³⁶Cl in the d5/2–s1/2–d3/2 shell model with a contact force

³⁶Cl is modelled as nine protons and eleven neutrons outside an inert ¹⁶O core, in the finite basis of the orbits 0d5/2, 1s1/2 and 0d3/2 at ε = 0, 0.9 and 5.1 MeV. They interact only through the contact force −C b³ δ(r₁ − r₂), for oscillator orbitals of length b, with C = 40 MeV for pairs of isospin 0 and 50 MeV for isospin 1. Bound the ground-state energy E, the lowest of 394 levels.

Bounds are rounded outwards (lower ones down, upper ones up). Gaps come from the printed numbers, and each set of other percentages is rounded to sum to 100%, counting any unlisted rest.

Diagonal elements of the interaction V, in MeV:
d5/2–d5/2, J = 0…5: −2.50, −1.09, −0.57, −0.61, −0.24, −0.95
d5/2–s1/2, J = 2, 3: −0.32, −0.79 (T = 0) and −0.60, 0 (T = 1)
d5/2–d3/2, J = 1…4: −2.40, −0.95, −0.50, −0.95 (T = 0) and 0, −0.29, 0, −0.95 (T = 1)
s1/2–s1/2, J = 0, 1: −2.03, −1.63
s1/2–d3/2, J = 1, 2: −0.79, −0.48 (T = 0) and 0, −0.40 (T = 1)
d3/2–d3/2, J = 0…3: −1.67, −0.80, −0.33, −0.80
Between J = 0 pairs in d5/2, s1/2, d3/2, V ≈ [−2.50, −0.86, −2.04; −0.86, −2.03, −0.70; −2.04, −0.70, −1.67].

Average over all determinants of protons (d5/2)⁶ (s1/2)² (d3/2)¹, neutrons (d5/2)⁶ (s1/2)² (d3/2)³. Pair counts times means of the unrounded V, isospin 0 then 1, are 21·(−0.857) + 45·(−0.500) for d5/2–d5/2, 12·(−0.595) + 36·(−0.248) for d5/2–s1/2, 12·(−1.000) + 36·(−0.417) for d5/2–d3/2, 3·(−1.627) + 3·(−2.034) for s1/2–s1/2, 4·(−0.595) + 12·(−0.248) for s1/2–d3/2 and 1.875·(−0.800) + 4.125·(−0.556) for d3/2–d3/2. With Σε = 24, this centroid gives E ≤ −79.70.

H is the sum over 190 pairs of V + (ε₁ + ε₂)/19, whose lowest eigenvalues, with their (J, T), are at least −4.456 (0, 1), −3.521 (1, 0), −1.671 (2, 1), −1.455 (0, 1), −1.399 (3, 0), −1.237 (2, 0), −1.146 (1, 0), −1.132 (1, 0), −0.987 (4, 1) and −0.953 (5, 0). So E ≥ 190·(−4.456) ≥ −846.64. By Yang's bound one pair state holds at most 20·6/(2·24) = 5/2 pairs, so filling the multiplets gives E ≥ (15/2)·(−4.456) + (15/2)·(−3.521) + (75/2)·(−1.671) + (15/2)·(−1.455) + (35/2)·(−1.399) + (25/2)·(−1.237) + (15/2)·(−1.146) + (15/2)·(−1.132) + (135/2)·(−0.987) + (35/2)·(−0.953) ≥ −273.74.

Minimizing ⟨H⟩ over two-body density matrices that obey necessary conditions gives a lower bound. Coupled to good angular momentum, the matrix has 63 entries, with ⟨T²⟩ ≥ 2. D, Q and G require ⟨O†O⟩ ≥ 0 for O = aa, a†a† and a†a, and T1 and T2 require ⟨O†O + OO†⟩ ≥ 0 for a†a†a† and a†a†a, in blocks labelled by the rank and isospin of O. Where a row's optimum clearly violates a block not yet imposed, one is named. The last row gives up isospin averaging, to fix exactly Z = 9 valence protons.
conditions | blocks, largest size | E ≥ | gap | violated eigenvalue | time
D | 10, 5 | −846.54 | 16499% | G(1, 0): −16 | 40 ms
DQ | 20, 5 | −94.47 | 291% | G(1, 0): −0.69 | 60 ms
DG | 22, 8 | −85.75 | 103% | Q(0, 1): −0.17 | 0.1 s
DQG | 32, 8 | −83.65 | 58% | T2(5/2, 1/2): −0.031 | 0.1 s
+T1 | 45, 22 | −83.65 | 58% | T2(5/2, 1/2): −0.031 | 0.3 s
+T2 | 60, 66 | −83.21 | 48% | – | 1 s
+sharp Z | 64, 130 | −81.76 | 17% | – | 31 s
From above, Hartree–Fock (0.8 s) gives −79.90 and diagonalization (394 states, 0.1 s) gives −80.98. So −81.76 ≤ E ≤ −80.98 MeV, with the lower bound from the +sharp Z row, whose own certificate isn't printed. Gaps to that upper bound are shares of 4.64 MeV, the depth of V's lowest eigenvalue.

In the trial state, the DQG certificate's squares make up its gap of 2.67 MeV (G 80%, Q 20%). Of its 12 G blocks, these matter most. Listed, from unrounded values, are the lowest eigenvalue at the DQ optimum, the MeV lost if the block is dropped, its squares' value in the trial state, and the main transitions in its leading square.
block | eigenvalue | loss | value | transitions
(1, 0) | −0.69 | 2.2 | 0.84 | 77% d5/2→d5/2, 12% s1/2→s1/2, 8% d3/2→d5/2
(3, 0) | −0.69 | 0.88 | 1.08 | 79% d5/2→d5/2, 13% d3/2→d3/2, 5% d3/2→d5/2
(2, 0) | −0.30 | 0.31 | 0.13 | 35% s1/2→d5/2, 32% d3/2→s1/2, 26% d5/2→s1/2
(4, 0) | −0.30 | 0.030 | 0.09 | 92% d3/2→d5/2, 7% d5/2→d3/2

The orbits' occupations (uncertified), and the number of pairs in the fullest J = 0 isotriplet, with I the total spin:
optimum | d5/2 | s1/2 | d3/2 | pairs | ⟨I²⟩
DQ | 11.06 | 3.69 | 5.25 | 7.53 | −37.5
DQG | 11.67 | 3.89 | 4.44 | 3.27 | 0.2
+T1 | 11.67 | 3.89 | 4.44 | 3.27 | 0.2
+T2 | 11.69 | 3.92 | 4.39 | 3.22 | 0.1
Hartree–Fock | 11.99 | 3.99 | 4.01 | 3.00 | 9.0
diagonalization | 11.86 | 3.96 | 4.17 | 3.02 | 6.0

With ⟨H⟩ ≤ −80.98 added, the last rung proves that the lowest state has, on average, 11.16 to 11.96 nucleons in d5/2, 3.50 to 4.00 in s1/2 and 4.06 to 4.98 in d3/2.